Weighted Anderson clusters for a spin-½ Heisenberg strip with four sites and one triangle per cell

Each cell n ∈ ℤ has spins aₙ, bₙ, cₙ and dₙ of length ½ (ħ = 1), and

H = Σₙ [aₙ·bₙ + aₙ·cₙ + bₙ·cₙ + cₙ·dₙ + dₙ·dₙ₊₁].

Bound the ground-state energy per cell, e, by sharing each coupling among its copies in a finite cluster, equally and then optimally.

Gaps come from the printed, rounded bounds.

If the translates of K add up to H, then e is at least K's lowest level. All bounds are verified and rounded outwards. On the consecutive sites d₁, a₂, b₂, c₂, d₂ (written d₁…d₂), equal shares give

K = a₂·b₂ + a₂·c₂ + b₂·c₂ + c₂·d₂ + d₁·d₂.

The sectors of K begin at −1.75 for total spin ½ (5 multiplets), −0.835 for 3/2 (4) and 1.25 for 5/2 (1). So e ≥ −1.75.

On d₁…d₃, equal shares give

K = (1/2) (a₂·b₂ + a₃·b₃ + a₂·c₂ + a₃·c₃ + b₂·c₂ + b₃·c₃ + c₂·d₂ + c₃·d₃ + d₁·d₂ + d₂·d₃).

The sectors of K begin at −1.6773 for total spin ½ (42 multiplets), −1.477 for 3/2 (48), −0.898 for 5/2 (27), 0.077 for 7/2 (8) and 1.25 for 9/2 (1). So e ≥ −1.678.

The lowest multiplet has ⟨c₂·d₂⟩ = −0.47 and ⟨c₃·d₃⟩ = −0.69; ⟨d₁·d₂⟩ = −0.47 and ⟨d₂·d₃⟩ = −0.22. To first order, moving part of a positive coupling to a copy with a higher mean raises the level. Optimizing and rounding gives

K = 0.5 a₂·b₂ + 0.5 a₃·b₃ + 0.6 a₂·c₂ + 0.4 a₃·c₃ + 0.6 b₂·c₂ + 0.4 b₃·c₃ + 0.9 c₂·d₂ + 0.1 c₃·d₃ + 0.5 d₁·d₂ + 0.5 d₂·d₃.

The sectors of K begin at −1.6344 for total spin ½, −1.557 for 3/2, −1.025 for 5/2, −0.325 for 7/2 and 1.25 for 9/2. So e ≥ −1.635. This cluster's −1.634 in the table below uses the shares before rounding.

Matrix-product states of bond dimension χ give e ≤ −1.49999 (χ = 2), −1.559 (χ = 4) and −1.609 (χ = 8 to 48). For 13 of the 30 clusters tried, picked by their results, the table has the lower bound with equal shares, that level's total spin, and the bound with optimized shares. A gap is the distance to −1.609 as a fraction of |e| ≈ 1.609.

cluster | spins | states | equal shares | total spin | gap | optimized | gap | time
d₁…d₂ | 5 | 32 | −1.75 | ½ | 8.8% | −1.75 | 8.8% | 0.01 s
c₁…d₂ | 6 | 64 | −1.75 | 0 | 8.8% | −1.75 | 8.8% | 0.01 s
c₁…a₃ | 7 | 128 | −1.75 | ½ | 8.8% | −1.75 | 8.8% | 0.02 s
a₁…d₂ | 8 | 256 | −1.75 | 0 | 8.8% | −1.75 | 8.8% | 0.02 s
d₁…d₃ | 9 | 512 | −1.678 | ½ | 4.3% | −1.634 | 1.6% | 0.08 s
a₁…b₃ | 10 | 1024 | −1.914 | 0 | 19% | −1.75001 | 8.8% | 0.03 s
b₁…c₃ | 10 | 1024 | −1.940 | degenerate | 21% | −1.75001 | 8.8% | 0.1 s
c₁…d₃ | 10 | 1024 | −1.671 | 0 | 3.9% | −1.634 | 1.6% | 0.1 s
d₁…a₄ | 10 | 1024 | −1.678 | degenerate | 4.3% | −1.634 | 1.6% | 0.09 s
c₁…a₄ | 11 | 2048 | −1.671 | ½ | 3.9% | −1.634 | 1.6% | 0.1 s
a₁…d₃ | 12 | 4096 | −1.671 | 0 | 3.9% | −1.634 | 1.6% | 0.8 s
d₁…d₄ | 13 | 8192 | −1.656 | ½ | 2.9% | −1.622 | 0.81% | 0.3 s
c₁…d₄ | 14 | 16384 | −1.650 | 0 | 2.5% | −1.622 | 0.81% | 7 s

So −1.622 ≤ e ≤ −1.609. The lower bound comes from the row d₁…d₄, by a separate certificate that is not printed. Optimized, d₁…d₃ already beats the −1.650 of 14 spins with equal shares. The cluster b₁…c₃, which cuts a₁·b₁, a₁·c₁, d₀·d₁ on the left and c₃·d₃, d₂·d₃ on the right, leaves an optimized gap of 0.14101, which is 5.6 times the 0.025 of c₁…d₃, which cuts a₁·c₁, b₁·c₁, d₀·d₁ on the left and d₃·d₄ on the right.

On c₁…d₄, the rounded shares below, listed from left to right, prove e ≥ −1.623. This cluster's −1.622 in the table above uses the shares before rounding. At the optimum, some state of the lowest level gives all copies of a term one mean. The means are uncertified.

term | copies' means at equal shares | new shares | common mean at the optimum | trial state
aₙ·bₙ | −0.75, −0.75, −0.75 | 0.49, 0.51, 0 | −0.750 | −0.750
aₙ·cₙ | 0.00, 0.00, 0.00 | 0.56, 0.45, −0.01 | −0.0001 | 0.000
bₙ·cₙ | 0.00, 0.00, 0.00 | 0.56, 0.45, −0.01 | 0.0001 | 0.000
cₙ·dₙ | −0.64, −0.56, −0.56, −0.64 | 0.03, 0.47, 0.47, 0.03 | −0.610 | −0.637
dₙ·dₙ₊₁ | −0.31, −0.27, −0.31 | 0.25, 0.5, 0.25 | −0.261 | −0.222

Periodic rings have the uncertified energies per cell −1.5833 for 3 cells (above [−1.622, −1.609]) and −1.6168 for 4 (inside).

With coupling J on dₙ·dₙ₊₁, the cluster d₁…d₃ has these rounded best shares. The upper bounds use χ ≤ 16.

J | equal-share bound | shares of aₙ·bₙ | aₙ·cₙ | bₙ·cₙ | cₙ·dₙ | dₙ·dₙ₊₁ | e ≥ | e ≤
0.25 | −1.5098 | 0.5, 0.5 | 0.5, 0.5 | 0.5, 0.5 | 0.9, 0.1 | 0.1, 0.15 | −1.50685 | −1.50621
0.5 | −1.543 | 0.5, 0.5 | 0.5, 0.5 | 0.5, 0.5 | 0.9, 0.1 | 0.2, 0.3 | −1.5302 | −1.5260
1.5 | −1.874 | 0.75, 0.25 | 0.75, 0.25 | 0.75, 0.25 | 1, 0 | 0.75, 0.75 | −1.804 | −1.742
2 | −2.096 | 1, 0 | 1, 0 | 1, 0 | 1, 0 | 1, 1 | −2 | −1.907